Cluster expansion of a lattice gas on the layered tetragonal lattice: how to share the energy among clusters

The infinite layered tetragonal lattice consists of the integer points (x, y, z), with metric R² = 2x² + 2y² + 3z². Each site has an occupation n = 0 or 1, and H = Σ V nᵢnⱼ + Σ W nᵢnⱼnₖ − Σ μ nᵢ, counting each pair once, with couplings labelled by symmetry class. W₁ acts on every image of the right triangle (0,0,0), (1,0,0), (0,1,0) (4 per site). W₂ acts on every image of the right triangle (0,0,0), (1,0,0), (0,0,1) (8 per site).

class | R² | example | pairs per site
1 | 2 | (0,0,0) to (1,0,0) | 2
2 | 3 | (0,0,0) to (0,0,1) | 1
4 | 5 | (0,0,0) to (1,0,1) | 4

Bound the ground-state energy per site, E₀, for (V₁, V₂, V₄, W₁, W₂, μ) = (3, 2, 1, 1, 1, 35), (6, 6, 5, −1, 3, 59) and (6, 5, 1, 1, 2, 45).

With spatial averages θ = ⟨n⟩, P = ⟨nᵢnⱼ⟩ and T = ⟨nᵢnⱼnₖ⟩, the energy per site is E = 2V₁P₁ + V₂P₂ + 4V₄P₄ + 4W₁T₁ + 8W₂T₂ − μθ. If a cluster's energy ε averages to E over its symmetry images, then E₀ ≥ min ε. Equal shares divide each coefficient by the number of such terms in the cluster. Optimized shares, from a linear program, move weight between terms that are congruent under the lattice's symmetries. Consistent marginals also allow differences of congruent products that are not in H, which average to zero too. Every bound is checked exactly on all states. The clusters need not be nested, and a site's letter also stands for its value.

sites | cluster | terms in θ, P₁, P₂, P₄, T₁, T₂ | states up to symmetry
7 | a (0,0,−1), b (0,−1,0), c (−1,0,0), d (0,0,0), e (1,0,0), f (0,1,0), g (0,0,1) | 7, 4, 2, 8, 4, 8 | 36
8 | a (0,0,0), b (1,0,0), c (0,1,0), d (1,1,0), e (0,0,1), f (1,0,1), g (0,1,1), k (1,1,1) | 8, 8, 4, 8, 8, 16 | 34
10 | a (0,−1,0), b (−1,0,0), c (0,0,0), d (1,0,0), e (0,1,0), f (0,−1,1), g (−1,0,1), k (0,0,1), l (1,0,1), m (0,1,1) | 10, 8, 5, 8, 8, 16 | 123
12 | a (0,0,0), b (1,0,0), c (0,1,0), d (1,1,0), e (0,0,1), f (1,0,1), g (0,1,1), k (1,1,1), l (0,0,2), m (1,0,2), o (0,1,2), p (1,1,2) | 12, 12, 8, 16, 12, 32 | 378

The 8-site cluster can be checked by hand. The table below lists its states up to symmetry, with their sums of the terms in θ, P₁, P₂, P₄, T₁, T₂, and their energies.
For (3, 2, 1, 1, 1, 35), equal shares for (θ, P₁, P₂, P₄, T₁, T₂) are (−35/8, 3/4, 1/2, 1/2, 1/2, 1/2), which gives ε₁ ≥ −69/4.
For (6, 6, 5, −1, 3, 59), equal shares are (−59/8, 3/2, 3/2, 5/2, −1/2, 3/2), which gives ε₂ ≥ −53/2.
For (6, 5, 1, 1, 2, 45), equal shares are (−45/8, 3/2, 5/4, 1/2, 1/2, 1), which gives ε₃ ≥ −41/2.

abcdefgk | sums of its terms | 8ε₁ | 8ε₂ | 8ε₃
00000000 | 0, 0, 0, 0, 0, 0 | 0 | 0 | 0
00000001 | 1, 0, 0, 0, 0, 0 | −35 | −59 | −45
00000011 | 2, 1, 0, 0, 0, 0 | −64 | −106 | −78
00000110 | 2, 0, 0, 0, 0, 0 | −70 | −118 | −90
00000111 | 3, 2, 0, 0, 1, 0 | −89 | −157 | −107
00001111 | 4, 4, 0, 0, 4, 0 | −100 | −204 | −116
00010001 | 2, 0, 1, 0, 0, 0 | −66 | −106 | −80
00010010 | 2, 0, 0, 1, 0, 0 | −66 | −98 | −86
00010011 | 3, 1, 1, 1, 0, 1 | −87 | −121 | −101
00010110 | 3, 0, 0, 2, 0, 0 | −97 | −137 | −127
00010111 | 4, 2, 1, 2, 1, 2 | −104 | −140 | −118
00011000 | 2, 0, 0, 0, 0, 0 | −70 | −118 | −90
00011001 | 3, 0, 1, 0, 0, 0 | −101 | −165 | −125
00011010 | 3, 1, 0, 1, 0, 0 | −95 | −145 | −119
00011011 | 4, 2, 1, 1, 1, 1 | −112 | −172 | −130
00011110 | 4, 2, 0, 2, 1, 0 | −116 | −176 | −144
00011111 | 5, 4, 1, 2, 4, 2 | −115 | −187 | −127
00110011 | 4, 2, 2, 2, 0, 4 | −96 | −100 | −96
00110101 | 4, 2, 1, 2, 0, 2 | −108 | −136 | −122
00110110 | 4, 1, 1, 2, 0, 1 | −118 | −160 | −142
00110111 | 5, 3, 2, 3, 1, 5 | −113 | −119 | −113
00111100 | 4, 2, 0, 2, 0, 0 | −120 | −172 | −148
00111101 | 5, 3, 1, 3, 1, 2 | −129 | −167 | −147
00111111 | 6, 5, 2, 4, 4, 6 | −116 | −134 | −110
01100110 | 4, 0, 2, 0, 0, 0 | −132 | −212 | −160
01100111 | 5, 2, 2, 2, 1, 2 | −135 | −187 | −153
01101001 | 4, 0, 0, 4, 0, 0 | −124 | −156 | −164
01101011 | 5, 2, 1, 4, 1, 2 | −131 | −159 | −155
01101111 | 6, 4, 2, 4, 4, 4 | −130 | −170 | −138
01110111 | 6, 4, 3, 4, 2, 8 | −118 | −102 | −104
01111011 | 6, 4, 2, 5, 2, 6 | −126 | −118 | −126
01111110 | 6, 4, 2, 4, 2, 4 | −138 | −162 | −146
01111111 | 7, 6, 3, 6, 5, 10 | −113 | −85 | −89
11111111 | 8, 8, 4, 8, 8, 16 | −88 | −8 | −32

For (3, 2, 1, 1, 1, 35), take vacancies only at (0,0,0), with periods (1,1,1), (1,−1,1), (−1,1,1) (4-site cell, space group I4/mmm). Its moments (θ, P₁, P₂, P₄, T₁, T₂) are (3/4, 1/2, 1/2, 1/2, 1/4, 1/4), so E₀ ≤ −69/4. The table gives a lowest state of each cluster under equal shares, and its lower bounds. Gaps, in brackets, are relative to the ordering energy (a uniformly random configuration’s energy minus this one’s), −13 + 69/4 = 17/4. Consistent marginals gain nothing over optimized shares on these clusters. An entry “same” repeats the bound to its left.

sites | lowest state | equal | optimized
7 | 1110111 | −26 (206%) | −18 (18%)
8 | 01111110 | −69/4 | same
10 | 1101111011 | −132/5 (215%) | −52/3 (2.0%)
12 | 011101100111 | −53/3 (9.8%) | −69/4

So E₀ = −69/4. On 7 sites equal shares pick 1110111, which, averaged over the cluster's symmetries, gives ⟨d⟩ = 0 but ⟨a⟩ = 1, although these are congruent.

For (6, 6, 5, −1, 3, 59), take particles only where x + y ≡ 0 mod 2 (2-site cell, space group P4/mmm). Its moments are (1/2, 0, 1/2, 0, 0, 0), so E₀ ≤ −53/2. Gaps, in brackets, are relative to the ordering energy, −35/2 + 53/2 = 9. Consistent marginals gain nothing over optimized shares on these clusters.

sites | lowest state | equal | optimized
7 | 0111110 | −239/7 (85%) | −28 (17%)
8 | 01100110 | −53/2 | same
10 | 1101111011 | −212/5 (177%) | −53/2
12 | 111100001111 | −34 (83%) | −53/2

So E₀ = −53/2. On 7 sites equal shares pick 0111110, which gives ⟨b⟩ = 1 but ⟨a⟩ = 0.

For (6, 5, 1, 1, 2, 45), take particles only where x + y + z ≡ 0 mod 2 (2-site cell, space group I4/mmm). Its moments are (1/2, 0, 0, 1/2, 0, 0), so E₀ ≤ −41/2. Gaps, in brackets, are relative to the ordering energy, −59/4 + 41/2 = 23/4. Consistent marginals gain nothing over optimized shares on these clusters.

sites | lowest state | equal | optimized
7 | 1110111 | −242/7 (245%) | −22 (26%)
8 | 01101001 | −41/2 | same
10 | 1101111011 | −32 (200%) | −41/2
12 | 011110000111 | −247/12 (1.4%) | −41/2

So E₀ = −41/2.

The linear programs for the two largest clusters took 0.06 s on 10 sites and 0.2 s on 12 sites.